The best order of 7 unequal ions in a linear harmonic trap

7 classical particles move on the x axis: 1 of kind A (charge q = 3, trap energy 1.5x²), 3 of kind B (charge q = 4, trap energy 2x²), 2 of kind C (charge q = 6, trap energy 3x²) and 1 of kind D (charge q = 9, trap energy 4.5x²). A pair at distance r adds qq′/r. Find the order in the ground state, and enclose its energy E₀.

Bounds, including the cost of other orders, are rounded outwards (lower ones down, upper ones up), and the closest rival's energy down and its slack up. Percentages come from the printed bounds.

Clusters first. Write each trap energy as kx²/2. The k total 36, so Lagrange's identity bounds the trap energy below by Σ_pairs kk′r²/72, and each pair can be minimized alone.
pair | number | energy | best r | minimum
AB | 3 | (1/6)r² + 12/r | 3.302 | 5.4514
AC | 2 | (1/4)r² + 18/r | 3.302 | 8.1770
AD | 1 | (3/8)r² + 27/r | 3.302 | 12.2656
BB | 3 | (2/9)r² + 16/r | 3.302 | 7.2685
BC | 6 | (1/3)r² + 24/r | 3.302 | 10.9027
BD | 3 | (1/2)r² + 36/r | 3.302 | 16.3541
CC | 1 | (1/2)r² + 36/r | 3.302 | 16.3541
CD | 2 | (3/4)r² + 54/r | 3.302 | 24.5311
So E₀ ≥ 246.67. The sum of a triple's three such pair energies has the minimum (certified as below) ABB 20.181 (×3), ACB 26.875 (×6), ADB 36.715 (×3), ACC 35.937 (×1), ADC 48.681 (×2), BBB 24.329 (×1), BCB 32.052 (×6), BDB 43.374 (×3), BCC 42.267 (×3), BDC 56.556 (×6), CDC 72.117 (×1). Each pair lies in 5 triples, and dividing the total by 5 gives E₀ ≥ 270.05. The 35 clusters of 4, divided by 10, give 289.55. The 21 clusters of 5, divided by 10, give 305.04.

In a fixed order each pair energy is convex in x′ − x, so it lies above its tangent at trial positions, a constant force qq′/r². The particles then decouple. With G the net force on one from the others, minimizing kx²/2 − Gx gives E ≥ E_trial − Σ (kx − G)²/(2k) for that whole order. Take ABCDCBB at −4.29, −3.04, −1.71, −0.11, 1.48, 2.77, 4.07. For each later particle, a row gives the distance, the pair energy and the force on that particle.
A₁ | 1.25, 9.6, 7.68 | 2.58, 6.9767, 2.704 | 4.18, 6.4593, 1.545 | 5.77, 3.1196, 0.541 | 7.06, 1.6997, 0.241 | 8.36, 1.4354, 0.172
B₂ | 1.33, 18.0451, 13.568 | 2.93, 12.2867, 4.193 | 4.52, 5.3097, 1.175 | 5.81, 2.7539, 0.474 | 7.11, 2.2504, 0.317
C₃ | 1.6, 33.75, 21.094 | 3.19, 11.2853, 3.538 | 4.48, 5.3571, 1.196 | 5.78, 4.1522, 0.718
D₄ | 1.59, 33.9623, 21.36 | 2.88, 12.5, 4.34 | 4.18, 8.6124, 2.06
C₅ | 1.29, 18.6047, 14.422 | 2.59, 9.2664, 3.578
B₆ | 1.3, 12.3077, 9.467
particle | G | kx | slack
A₁ | −12.883 | −12.87 | 2.8×10⁻⁵
B₂ | −12.047 | −12.16 | 0.0016
C₃ | −10.274 | −10.26 | 1.6×10⁻⁵
D₄ | −0.928 | −0.99 | 0.00021
C₅ | 8.614 | 8.88 | 0.0059
B₆ | 11.206 | 11.08 | 0.0020
B₇ | 16.312 | 16.28 | 0.00013
The rows' pair energies sum to 29.2907 + 40.6458 + 54.5446 + 55.0747 + 27.8711 + 12.3077, and the trap adds 109.9629. The minimum for ABCDCBB is therefore in [329.6876, 329.6976].

trial for ABCDCBB | lower | upper | gap/E₀
equal spacing 1.4 from −4.3, matched to the equilibrium | 310 | 332 | 6.7%
equilibrium rounded to 0.1 | 329.36 | 329.74 | 0.12%
equilibrium rounded to 0.01 | 329.6876 | 329.6976 | 0.0030%
equilibrium rounded to 0.001 | 329.69657 | 329.69675 | 5.5×10⁻⁵%
Measured from the final upper bound, the cluster bounds leave 25%, 18%, 12% and 7.5%.

The closest rival, ABCCDBB, taken at −4.31, −3.06, −1.75, −0.37, 1.2, 2.72, 4.04, has the unbalanced forces 0.04, −0.162, 0.206, −0.055, 0.141, −0.045, −0.074, so it can't go below its energy less its slack, 330.060 − 0.010 = 330.05. Certifying all 210 orders (up to reflection) at their equilibria, in interval arithmetic, took 0.5 s. The table has the lowest 14 and the highest two.
rank | order | spacings | E, at least
1 | ABCDCBB | 1.25, 1.33, 1.60, 1.59, 1.30, 1.30 | 329.69672
2 | ABCCDBB | 1.25, 1.32, 1.38, 1.57, 1.52, 1.32 | 330.059
3 | ABBDCCB | 1.24, 1.15, 1.43, 1.57, 1.44, 1.51 | 330.171
4 | ABDCCBB | 1.27, 1.55, 1.58, 1.37, 1.28, 1.29 | 330.254
5 | ABCDBCB | 1.25, 1.33, 1.59, 1.40, 1.26, 1.50 | 330.267
6 | BACDCBB | 1.18, 1.21, 1.59, 1.59, 1.29, 1.30 | 330.302
7 | ACBDCBB | 1.45, 1.28, 1.41, 1.58, 1.29, 1.30 | 330.371
8 | ACCDBBB | 1.46, 1.47, 1.58, 1.41, 1.12, 1.29 | 330.406
9 | ABBCDCB | 1.23, 1.13, 1.22, 1.56, 1.67, 1.52 | 330.451
10 | ABCBDCB | 1.24, 1.31, 1.20, 1.38, 1.66, 1.52 | 330.659
11 | BACCDBB | 1.18, 1.20, 1.37, 1.57, 1.52, 1.32 | 330.675
12 | BADCCBB | 1.20, 1.43, 1.57, 1.37, 1.28, 1.29 | 330.80
13 | BABDCCB | 1.17, 1.03, 1.42, 1.57, 1.44, 1.51 | 330.82
14 | ACBCDBB | 1.44, 1.27, 1.20, 1.56, 1.51, 1.32 | 330.84
209 | CCBBABD | 1.56, 1.18, 0.98, 0.88, 0.92, 1.48 | 340.20
210 | CCBABBD | 1.56, 1.18, 0.89, 0.88, 1.01, 1.48 | 340.26
The first equilibrium's energy is at most 329.69673. So 329.69672 ≤ E₀ ≤ 329.69673, and the ground state is ABCDCBB. Any inequivalent order costs at least 0.36 more, about 0.11% of E₀.